Stability against breakup of charges (+6, −3, −2, −1) of masses (3, 3, 1.5, 1)

Four point charges move in continuous three-dimensional space, with H = Σ pᵢ²/2mᵢ + Σᵢ<ⱼ qᵢqⱼ/rᵢⱼ and ħ = 1. Particles 1 to 4 have charges +6, −3, −2, −1 and masses 3, 3, 1.5, 1. E is the bottom of the spectrum, at zero total momentum. Labels such as 12 name groups of particles. Is there a bound state, and by how much?

All bounds are rounded outwards (lower ones down, upper ones up). Percentages come from the printed numbers and, except the first trial function's, are rounded down.

By the HVZ theorem the continuum starts at the lowest breakup into two fragments. A trial energy proves binding only against lower bounds on those. A fragment with no attraction counts as 0, and a pair with attraction −g/r and ν = 1/mᵢ + 1/mⱼ has −g²/(2ν). Triples are bounded below by a verified local energy (Barta) or by their pairs. Upper bounds come from Gaussians or from their own breakups. Rounded outwards:
12: g = 18, ν = 2/3, energy −243
13: g = 12, ν = 1, energy −72
14: g = 6, ν = 4/3, energy −13.5
123: [−266.924, −266.442], at least 9.6% below its pair 12
124: [−247.317, −246.880], at least 1.5% below its pair 12
134: [−79.002, −78.872], at least 9.5% below its pair 13

The breakups are:
fragments | their charges | energy
123 + 4 | +1, −1 | [−266.924, −266.442]
124 + 3 | +2, −2 | [−247.317, −246.880]
12 + 34 | +3, −3 | −243
134 + 2 | +3, −3 | [−79.002, −78.872]
13 + 24 | +4, −4 | −72
14 + 23 | +5, −5 | −13.5
234 + 1 | −6, +6 | 0
The lowest is 123 + 4. If the lowest breakup has oppositely charged fragments, their 1/r tail binds them. Here every breakup is of that type. So the system is bound whatever a trial function gives.

A first trial function is exp(−Σ aᵢⱼrᵢⱼ²), with a₁₂ = 200, a₁₃ = 12, a₁₄ = 0.17 and the rest zero. Its kinetic energy is (3/2)Σaν ≈ (3/2)(200 × 2/3 + 12 × 1 + 0.17 × 4/3) ≈ 218.3. Each ⟨1/r⟩ is √(8/(πΩ)), where Ω is the pair's resistance in a network of conductances aᵢⱼ: Ω₁₂ = 0.005000, Ω₁₃ = 0.08333, Ω₁₄ = 5.882, Ω₂₃ = 0.08833, Ω₂₄ = 5.887, Ω₃₄ = 5.966. The potential energy is −18 × 22.57 − 12 × 5.528 − 6 × 0.6580 + 6 × 5.369 + 3 × 0.6577 + 2 × 0.6533 ≈ −441.1. The total, about −222.8, is 17% short of −266.924.

Sums of such Gaussians, with every aᵢⱼ locally optimized as a random search adds terms, under a growing cap on their widths, give in ball arithmetic the upper bounds U. Margins are relative, and rounded down.
Gaussians | U | margin below −266.924 | below −266.442 (no proof) | seconds
1 | −224.8 | −15.8% | −15.7% | 0.01
3 | −257.7 | −3.46% | −3.29% | 0.06
8 | −265.8 | −0.422% | −0.241% | 0.4
20 | −266.774 | −0.0562% | 0.124% | 0.9
60 | −266.915 | −0.00338% | 0.177% | 2.5
200 | −266.935 | 0.00412% | 0.185% | 11

U first passes −266.924 with 200 Gaussians. The system is bound, by at least 0.0110. A separate splitting of H into triples gives E ≥ −267.91, so the binding energy is at most 1.47.

In the last trial state (⟨1/r⟩ is rounded so as to raise the energy, and ⟨r⟩ is uncertified):
pairs | qᵢqⱼ | ⟨1/r⟩ | ⟨r⟩ | ⟨r⟩ of the pair alone
12 | −18 | 26.738 | 0.0563 | 0.0556
13 | −12 | 7.8636 | 0.196 | 0.125
14 | −6 | 1.0166 | 1.53 | 0.333
23 | +6 | 7.1477 | 0.201 | –
24 | +3 | 1.0141 | 1.53 | –
34 | +2 | 0.97602 | 1.54 | –